Bazley's bounds for two particles in a three-dimensional trap, with Lorentzian repulsion

Two particles in ℝ³ have H = ½(p₁² + p₂² + r₁² + r₂²) + V in oscillator units, with V = 5/(4 + r²) at distance r. E is the lowest level with relative angular momentum 1 (as for polarized fermions) and an unexcited centre of mass.

Bounds are rounded outwards (lower ones down, upper ones up). Gaps come from the printed numbers.

Write the state as f(r) times the free r exp(−r²/4). On f, H = 4 + K + V, and means ⟨…⟩ have the weight r⁴ exp(−r²/2). Here Krᵏ = k rᵏ − k(k + 3) rᵏ⁻², so Kr² = −10 + 2r² and Kr⁴ = −28r² + 4r⁴. ⟨Krᵏ⟩ = 0 gives ⟨r²⟩ = 5, ⟨r⁴⟩ = 35, ⟨r⁶⟩ = 315, ⟨r⁸⟩ = 3465 and ⟨r¹⁰⟩ = 45045.

K has eigenfunctions f₀ = 1, f₁ = 1 − (1/5)r² and f₂ = 1 − (2/5)r² + (1/35)r⁴, at 0, 2 and 4, and ⟨f₁²⟩ = ⟨1 − (2/5)r² + (1/25)r⁴⟩ = 1 − 2 + 7/5 = 2/5 and ⟨f₂²⟩ = ⟨1 − (4/5)r² + (38/175)r⁴ − (4/175)r⁶ + (1/1225)r⁸⟩ = 1 − 4 + 38/5 − 36/5 + 99/35 = 8/35. If P projects on the first n, Schwarz's inequality gives Bazley's V ≥ P(PV⁻¹P)⁻¹P. K plus this smaller operator is an n × n matrix with all other levels untouched, so its levels are lower bounds. V⁻¹ = (4 + r²)/5 needs
⟨f₀|4 + r²|f₀⟩ = ⟨4 + r²⟩ = 4 + 5 = 9
⟨f₀|4 + r²|f₁⟩ = ⟨4 + (1/5)r² − (1/5)r⁴⟩ = 4 + 1 − 7 = −2
⟨f₁|4 + r²|f₁⟩ = ⟨4 − (3/5)r² − (6/25)r⁴ + (1/25)r⁶⟩ = 4 − 3 − 42/5 + 63/5 = 26/5
⟨f₀|4 + r²|f₂⟩ = ⟨4 − (3/5)r² − (2/7)r⁴ + (1/35)r⁶⟩ = 4 − 3 − 10 + 9 = 0
⟨f₁|4 + r²|f₂⟩ = ⟨4 − (7/5)r² − (29/175)r⁴ + (3/35)r⁶ − (1/175)r⁸⟩ = 4 − 7 − 29/5 + 27 − 99/5 = −8/5
⟨f₂|4 + r²|f₂⟩ = ⟨4 − (11/5)r² + (12/175)r⁴ + (22/175)r⁶ − (24/1225)r⁸ + (1/1225)r¹⁰⟩ = 136/35.
Normalized, V⁻¹ ≈ [[1.800, −0.6325, 0], [−0.6325, 2.600, −1.058], [0, −1.058, 3.400]], which is inverted before rounding.
n = 1 gives the level 5/9 ≈ 0.556 < 2, so E − 4 ≥ 0.555.
For n = 2, inverting and adding K gives [[0.6075, 0.1478], [0.1478, 2.4206]], with lowest eigenvalue 1.51405 − √(0.90655² + 0.1478²) ≈ 0.596 < 4, so E − 4 ≥ 0.595.
For n = 3, inverting and adding K gives [[0.616, 0.172, 0.053], [0.172, 2.488, 0.152], [0.053, 0.152, 4.341]], with lowest eigenvalue 0.600 < 6, so E − 4 ≥ 0.599.

Rayleigh–Ritz in the same functions gives upper bounds. Here are the bounds on E − 4, with gaps relative to V's shift of this level, about 0.601.
n | lower | upper | gap
1 | 0.555 | 0.619 | 11%
2 | 0.5955 | 0.6016 | 1.0%
4 | 0.60057 | 0.60082 | 0.042%
8 | 0.6008011 | 0.6008039 | 0.00047%
16 | 0.6008037300 | 0.6008037340 | 6.7×10⁻⁷%
Altogether 4.6008037300 ≤ E ≤ 4.6008037340.